Partition function of an Ising spin glass on the cube

Spins σ = ±1 on sites a to h have H = −ΣJσσ′ over 12 bonds.
J = 1: ae, bh
J = −1: eh
J = 2: ab
J = −2: ad, bc, cd, cg, df, ef, fg, gh
Bound ln Z at kT = 3.

Bounds are rounded outwards (lower ones down, upper ones up), and the gaps between them come from the printed numbers.

As a trial state, keep only the tree ab, ad, cg, df, ef, fg, gh. Correlations multiply along it, with t₁ = tanh(1/3) = 0.3215 and t₂ = tanh(2/3) = 0.5828, so the other bonds' J⟨σσ⟩ are: ae via df, −t₂³; bc via adfg, −2t₂⁵; bh via adfg, t₂⁵; cd via gf, 2t₂³; eh via fg, t₂³. Gibbs–Bogoliubov adds (2t₂³ − t₂⁵)/T to 8 ln 2 + 7 ln cosh(2/3), so ln Z ≥ 7.107. Retuning the tree's correlations gives 7.190, with fg moving most, to −0.82.

If a random tree contains each bond with probability ρ, then H is the mean of tree models with couplings J/ρ, and convexity bounds ln Z from above. With the two trees
ab, ad, ae, cd, cg, df, eh
ab, bc, bh, df, ef, fg, gh
equally likely, ln Z ≤ 8 ln 2 + (7/2) ln cosh(2/3) + (7/2) ln cosh(4/3) ≤ 8.748. Weighting all spanning trees by Π|J| makes ρ = |J| times the effective resistance: it runs from about 0.46 on ae to about 0.66 on ef. The unrounded values give 8.615.

Any n sites can hold Σρ ≤ n − 1, and within that limit the best ρ evens out |J|/ρ. The densest part is the whole graph, with Σ|J| = 21 for seven tree bonds. So ln Z ≤ 8 ln 2 + 7 ln cosh(1) ≤ 8.582, whatever the signs.

Splitting Z by the relative signs of some spins merges them into one, which feels the sum of their fields. Each line bounds one branch's ln Z with its own best ρ, after any constant ΣJσσ′/T among the merged spins.
a = c: field −4d + e − 2g; 7 ln 2 + ln cosh(4/3) + 4 ln cosh(1) + ln cosh(1/3) ≤ 7.3491
a = −c: field 4b + e + 2g; 7 ln 2 + ln cosh(4/3) + 4 ln cosh(11/12) + ln cosh(2/3) ≤ 7.2543
a = c = h: field b − 4d − 4g; 6 ln 2 + 3 ln cosh(4/3) + ln cosh(2/3) + ln cosh(1/3) ≤ 6.54301
a = c = −h: field −b − 4d + 2e; 6 ln 2 + ln cosh(4/3) + 2 ln cosh(1) + ln cosh(2/3) + ln cosh(1/3) ≤ 5.99585
a = −c = h: field 5b; 6 ln 2 + ln cosh(5/3) + 3 ln cosh(2/3) ≤ 5.78991
a = −c = −h: field 3b + 2e + 4g; 6 ln 2 + ln cosh(4/3) + 3 ln cosh(1) + ln cosh(2/3) ≤ 6.37507
a = c = h = f: field b − 6d − 2e − 6g; 5 ln 2 + 2 ln cosh(2) + ln cosh(2/3) + ln cosh(1/3) ≤ 6.3778
a = c = h = −f: field b − 2d + 2e − 2g; 5 ln 2 + 3 ln cosh(2/3) + ln cosh(1/3) ≤ 4.1428
a = c = −h = f: field −b − 6d − 2g; 5 ln 2 + ln cosh(2) + ln cosh(2/3) + ln cosh(1/3) ≤ 5.0528
a = c = −h = −f: field −b − 2d + 4e + 2g; 5 ln 2 + ln cosh(4/3) + 2 ln cosh(2/3) + ln cosh(1/3) ≤ 4.6427
a = −c = h = f: field 5b − 2d − 2e − 2g; 5 ln 2 + ln cosh(5/3) + 3 ln cosh(2/3) ≤ 5.0968
a = −c = h = −f: field 5b + 2d + 2e + 2g; 5 ln 2 + ln cosh(5/3) + 3 ln cosh(2/3) ≤ 5.0968
a = −c = −h = f: field 3b − 2d + 2g; 5 ln 2 + ln cosh(1) + 2 ln cosh(2/3) ≤ 4.3145
a = −c = −h = −f: field 3b + 2d + 4e + 6g; 5 ln 2 + ln cosh(2) + ln cosh(4/3) + ln cosh(1) + ln cosh(2/3) ≤ 6.1394
The table sums Z over the branches, giving each its own retuned tree for the lower bound. The spins are picked greedily for the upper bound, in an untimed search. Gaps are relative to ln Z − 8 ln 2, which by enumeration is 1.938.
spins merged | ln Z ≥ | ln Z ≤ | gap | time
ac | 7.390 | 7.996 | 31% | 0.06 s
ach | 7.433 | 7.606 | 8.9% | 0.07 s
achf | 7.482 | 7.483 | 0.052% | 0.01 s

Of six rings of 4 bonds, abcd, abhe, adfe and bcgh are frustrated. Enumeration gives the levels −15 (×4), −13 (×2), −11 (×8), −9 (×10), … and ln Z = 7.483. Bethe's choice ρ = 1 gives 7.576, which the bounds already show to be too high. At other temperatures, without branching, ln Z is bounded as follows.
T | tree ≥ | exact | reweighted ≤
12 | 5.64 | 5.68 | 5.77
6 | 5.93 | 6.07 | 6.39
3/2 | 11.51 | 11.69 | 14.83
3/4 | 21.39 | 21.43 | 28.70